An electron in a hard sphere with a cubic field

In atomic units and without spin, H = ½p² − 40(x⁴ + y⁴ + z⁴ − 3x²y² − 3y²z² − 3z²x²) in the continuum ball r < 1, with ψ = 0 at its wall. Enclose E, the lowest level with L_z ≡ 0 mod 4, odd parity in y and even parity in z. Levels are counted within that sector.

Bounds are rounded outwards (lower ones and floors down, upper ones up). Gaps come from the printed numbers.

Split off U = −40(x⁴ + y⁴ + z⁴ − 3x²y² − 3y²z² − 3z²x²), which is at least −40 in the ball. The rest separates, and local energies bound its first levels:
level | orbital (m) | at least | with U = −40
1 | 5g (4) | 33.47 | −6.53
2 | 7i (4) | 55.25 | 15.25
3 | 6g (4) | 68.50 | 28.50
4 | 9l (4) | 81.80 | 41.80
5 | 9l (8) | 81.80 | 41.80
6 | 8i (4) | 100.92 | 60.92

Try f = r⁴(1 − r)Y(4, 4), where Y(ℓ, m) are normalized spherical harmonics with Condon–Shortley signs, taken real and going as sin mφ.
  (x⁴ + y⁴ + z⁴ − 3x²y² − 3y²z² − 3z²x²)Y(4, 4) = r⁴[(0.12587)Y(4, 4) − (4√65/143)Y(6, 4) + (5√17017/2431)Y(8, 8) + (0.088048)Y(8, 4)], and ⟨r⁴⟩ = 143/340.
With ⟨½p²⟩ = 39, E ≤ 39 − 36/17 ≤ 36.89, and the variance is 867.7. Temple's bound E ≥ ⟨H⟩ − variance/(ρ − ⟨H⟩) needs a floor ρ under level 2 but above ⟨H⟩, and 15.25 is too low.

To raise it, replace U by sU − 40(1 − s), so that every level rises with s. A floor ρ for one level then stays valid at larger s. There, each negative root of (H − ρ)v = μ(H − ρ)²v in a basis gives a floor ρ + 1/μ for one of the levels below (Lehmann). With 100 polynomials, and each s chosen beforehand from their Ritz values:
s | floor used | new floors, from level 1 | seconds, given the matrices
0.45 | 60.92 for level 6 | 10.64, 34.28, 45.85, 58.25, 60.47 | 0.004
0.5 | 60.47 for level 5 | 12.52, 36.39, 47.76, 60.08 | 0.004
0.8 | 60.08 for level 4 | 23.77, 48.93, 59.22 | 0.004
1 | 59.22 for level 3 | 31.19, 57.20 | 0.004
With ρ = 57.20 as the floor for level 2, the single function f gives about 36.882 − 867.7/20.32, so E ≥ −6. Four orthogonal functions, each normalized, do better:
function | row of H | row of H² | coefficient
r⁴(1 − r)Y(4, 4) | 36.882, 16.577, 4.105, −4.977 | 2228.00, 4185.76, 516.50, −764.40 | 50
r⁴(1 − r)(r − 11/14)Y(4, 4) | 16.577, 87.739, 2.491, −3.660 | 4185.76, 15986.24, 642.35, −1050.82 | −14
r⁶(1 − r)Y(6, 4) | 4.105, 2.491, 71.500, 1.956 | 516.50, 642.35, 8334.87, 345.34 | −1
r⁸(1 − r)Y(8, 8) | −4.977, −3.660, 1.956, 100.130 | −764.40, −1050.82, 345.34, 17955.66 | 1
That mixture has ⟨H⟩ ≈ 85625.79/2698 ≈ 31.737, ⟨H²⟩ ≈ 2788157.65/2698 ≈ 1033.42 and variance 26.2, so 30.7 ≤ E ≤ 31.8.

Lehmann's lower bound is Temple's for the best mixture. Here it and Ritz's upper bound use polynomials in r, x, y and z that vanish at the wall, and Δ ≈ 26.0 is the distance to level 2.
degree | functions | Lehmann from 57.20 | Ritz | gap/Δ | seconds, given the matrices
5 | 1 | −6 | 37 | 1.7 | 0.003
6 | 2 | 30.7 | 32.0 | 0.050 | 0.003
7 | 4 | 30.89 | 31.70 | 0.031 | 0.003
8 | 6 | 30.92 | 31.58 | 0.025 | 0.003
9 | 10 | 31.02 | 31.33 | 0.012 | 0.003
11 | 20 | 31.186 | 31.198 | 4.6e-4 | 0.003
13 | 35 | 31.1900 | 31.1938 | 1.5e-4 | 0.004
15 | 56 | 31.19280 | 31.19292 | 4.6e-6 | 0.005
18 | 100 | 31.1928936 | 31.1928971 | 1.3e-7 | 0.007
The first floor, 15.25, is below E itself.

The best function has ⟨x⁴ + y⁴ + z⁴ − 3x²y² − 3y²z² − 3z²x²⟩ ≈ 0.0769 (f has 0.0529), and its largest weights are 0.9772 on Y(4, 4), 0.0146 on Y(6, 4), 0.0072 on Y(8, 8), 8.7e-4 on Y(8, 4) and 7.0e-5 on Y(10, 8) (uncertified).

Scaling the applied field:
factor | steps in s | level 2's floor before | after | lower | upper
0.1 | 1 | 51.25 | 55.50 | 33.3176 | 33.3177
0.3 | 1 | 43.25 | 55.96 | 32.9535 | 32.9536
0.7 | 3 | 27.25 | 56.76 | 32.0420 | 32.0422
1 | 4 | 15.25 | 57.20 | 31.1928 | 31.1929
1.3 | 5 | 3.25 | 54.82 | 30.1945 | 30.1946